Anticommutation bounds for the XY model on a triangular cupola

With Pauli matrices X, Y, Z on 9 sites, H is the sum of
4XᵢXⱼ − YᵢYⱼ on i–j = 1–2, 1–6, 1–7, 2–3, 2–7, 3–4, 3–8, 4–5, 4–8, 5–6, 5–9, 6–9, 7–8, 7–9, 8–9
Bound its lowest eigenvalue E₀.

Bounds, including those on the stars' eigenvalues, are rounded outwards (lower ones down, upper ones up). Percentages come from the printed bounds.

The 30 terms alone give E₀ ≥ −15×4 − 15×1 = −75. If strings P anticommute in pairs, (Σ cP)² = Σ c². Split H into such groups, and add up their minima:
  4X₁X₂ − Y₂Y₃ ≥ −√17
  −Y₁Y₂ + 4X₂X₇ ≥ −√17
  4X₁X₆ − Y₅Y₆ ≥ −√17
  −Y₁Y₆ + 4X₆X₉ ≥ −√17
  4X₁X₇ − Y₇Y₉ ≥ −√17
  −Y₁Y₇ + 4X₇X₉ ≥ −√17
  4X₂X₃ − Y₃Y₄ ≥ −√17
  −Y₂Y₇ + 4X₇X₈ ≥ −√17
  4X₃X₄ − Y₄Y₈ ≥ −√17
  4X₃X₈ − Y₈Y₉ ≥ −√17
  −Y₃Y₈ + 4X₄X₈ ≥ −√17
  4X₄X₅ − Y₅Y₉ ≥ −√17
  −Y₄Y₅ + 4X₅X₆ ≥ −√17
  4X₅X₉ − Y₆Y₉ ≥ −√17
  −Y₇Y₈ + 4X₈X₉ ≥ −√17
So E₀ ≥ −15×√17 ≥ −61.847.

Or split H into stars, each with half of each of one site's bonds. Their lowest eigenvalues are at least −6.106 for {1…6} and −8.085 for {7,8,9}, so E₀ ≥ −60.891.

From above, take a stabilizer state with Y₁Y₆ = +1 and X₁X₆ = X₂X₃ = X₂X₇ = X₃X₄ = X₃X₈ = X₄X₅ = X₅X₉ = −1. Then X₇X₈ = X₂X₃·X₂X₇·X₃X₈ = −1, X₇X₉ = X₂X₃·X₂X₇·X₃X₄·X₄X₅·X₅X₉ = −1, X₄X₈ = X₃X₄·X₃X₈ = +1 (frustrated) and X₈X₉ = X₃X₄·X₃X₈·X₄X₅·X₅X₉ = +1 (frustrated). The other 18 terms average 0, as each anticommutes with one of these (X₁X₂ with Y₁Y₆, Y₁Y₂ with X₁X₆, X₁X₇ with Y₁Y₆, Y₁Y₇ with X₁X₆, Y₂Y₃ with X₂X₇, Y₂Y₇ with X₂X₃, Y₃Y₄ with X₂X₃, Y₃Y₈ with X₂X₃, …). So E₀ ≤ −9×4 − 1 + 2×4 = −29.

Diagonalization certifies −32.13734 ≤ E₀ ≤ −32.13733. Relative to that upper bound, the groups are 92% off, the stars 89% and the stabilizer state 9.8%. A moment bound minimizes ⟨H⟩ requiring only ⟨O†O⟩ ≥ 0, for O in the span of 1 and:
  the 27 single Paulis (24 moments after symmetry): E₀ ≥ −51.001, 59% off
  the 30 terms, knowing only which anticommute (Lovász): E₀ ≥ −61.847, 92% off
  the terms, with their true products (72 moments): E₀ ≥ −34.819, 8.3% off
  + all strings on a site or bond (282 moments, 0.2 s): E₀ ≥ −33.601, 4.6% off
  + products of touching terms (525 moments, 1 s): E₀ ≥ −32.298, 0.50% off
  + products of any two terms (1300 moments, 30 s): E₀ ≥ −32.1374, <0.001% off

Uncertified means of each type of term:
term | Lovász | last relaxation | a ground state
XX | −0.970 | −0.435 | −0.435
YY | 0.243 | 0.404 | 0.404